Bottom of the lowest band, from local energies, in a tetragonal lattice with space group P4/mmm

A particle in the infinite continuum has H = −∇² + V, where

V = 0.1 C₁ − 0.1 C₂
C₁ = cos x + cos y
C₂ = cos x cos z + cos y cos z

The coordinates are the phases bᵢ·r of the cell's reciprocal basis, so ∇² = ∂x² + ∂y² + 0.75∂z², with energies in units of ħ²b₁²/2m. Reciprocal vectors G = (h, j, l) have integer entries, and |G|² = h² + j² + 0.75l². Bound the least energy E₀, which is measured from V's mean.

Bounds are rounded outwards (lower ones down, upper ones up). Percentages come from the printed numbers.

Term by term, V ≥ v = −(0.1×2 + 0.1×2) = −0.4. To improve on E₀ ≥ −0.4, write H = (∇ + ∇S)†·(∇ + ∇S) + ε, with S real and periodic. Here ε = V + ∇²S − |∇S|² is the local energy of exp(−S). The first term is nonnegative and annihilates exp(−S), so min ε ≤ E₀ ≤ max ε (Barta).

Build S from C₁ and C₂. Each symmetrized wave C below has −∇²C = tC, so its coefficient in ∇Cᵢ·∇Cⱼ is that in CᵢCⱼ times (tᵢ + tⱼ − t)/2.

wave | t | size at most
C₁ | 1 | 2
C₂ | 1.75 | 2
C₃ = cos z | 0.75 | 1
C₄ = cos x cos y | 2 | 1
C₅ = cos x cos y cos z | 2.75 | 1
C₆ = cos 2z | 3 | 1
C₇ = cos 2x + cos 2y | 4 | 2
C₈ = cos 2x cos z + cos 2y cos z | 4.75 | 2
C₉ = cos x cos y cos 2z | 5 | 1
C₁₀ = cos 2x cos 2z + cos 2y cos 2z | 7 | 2

C₁² = 1 + 2 C₄ + (1/2) C₇, so |∇C₁|² = 1 − (1/2) C₇
C₁C₂ = C₃ + 2 C₅ + (1/2) C₈, so ∇C₁·∇C₂ = C₃ − (1/2) C₈
C₂² = 1/2 + C₄ + (1/2) C₆ + (1/4) C₇ + C₉ + (1/4) C₁₀, so |∇C₂|² = 7/8 + (3/4) C₄ + (1/8) C₆ − (1/16) C₇ − (3/4) C₉ − (7/16) C₁₀

For S = s₁C₁ + s₂C₂, ε has mean −s₁² − 0.875 s₂², and its terms include C₁ times 0.1 − s₁ and C₂ times −0.1 − 1.75 s₂.

The coefficients 0.1 and −2/35 would make ∇²S cancel V. Tuned for a term-by-term estimate, S = 0.1 C₁ − 0.057 C₂ gives
ε = −0.012842875 − 0.00025 C₂ + 0.0114 C₃ − 0.00243675 C₄ − 0.000406125 C₆ + 0.0052030625 C₇ − 0.0057 C₈ + 0.00243675 C₉ + 0.0014214375 C₁₀.
The waves add up to at most 0.04183 in size, so E₀ ≥ −0.0547.

Tuned for the true minimum, S = 0.085 C₁ − 0.06 C₂ gives
ε = −0.010375 + 0.015 C₁ + 0.005 C₂ + 0.0102 C₃ − 0.0027 C₄ − 0.00045 C₆ + 0.0038375 C₇ − 0.0051 C₈ + 0.0027 C₉ + 0.001575 C₁₀.
At (π/2, π/2, π), ε ≈ −0.0421, and subdivision proves −0.0445 ≤ ε ≤ 0.041 everywhere.

Since min ε is concave in S, it can be maximized numerically, and then proved by subdivision. The listed waves join S in order of their terms' sizes in the last ε above. The shortfall is measured from the upper end of −0.01301682 ≤ E₀ ≤ −0.01301681, which Ritz's method and a Schur complement give in 844 fully symmetric functions (the ground state is positive, so it has that symmetry).

waves in S | rounded coefficients of C₁, C₂ | E₀ ≥ | relative shortfall | time
C₁ and C₂ | 0.085, −0.060 | −0.0444 | 241% | 36 ms
+ C₃, C₈ | 0.095, −0.055 | −0.0251 | 93% | 0.2 s
+ C₄, C₇, C₁₀ | 0.10, −0.057 | −0.0151 | 16% | 0.5 s
+ C₅, C₆, C₉ | 0.100, −0.057 | −0.0144 | 11% | 0.3 s
+ 10 more from the previous row's ε | 0.10, −0.057 | −0.013085 | 0.52% | 4.3 s
+ 20 more from the previous row's ε | 0.10, −0.057 | −0.0130188 | 0.015% | 1.2 s

Add one wave to C₁ and C₂ and optimize again, for six of the eight others. C₃ with a rounded coefficient of 0.029 gives E₀ ≥ −0.0253 (removing 61% of the shortfall), C₄ with −0.018 gives −0.0427 (5.4%), C₇ with 0.0024 gives −0.0293 (48%), C₈ with −0.0023 gives −0.0259 (59%) and C₁₀ with 0.00075 gives −0.0369 (24%). C₉ removes little or nothing.

Second-order perturbation theory gives −0.1²×1/1 − 0.1²×(1/2)/1.75 ≈ −0.01286, which is provably too high, by about 1.2% of |E₀|.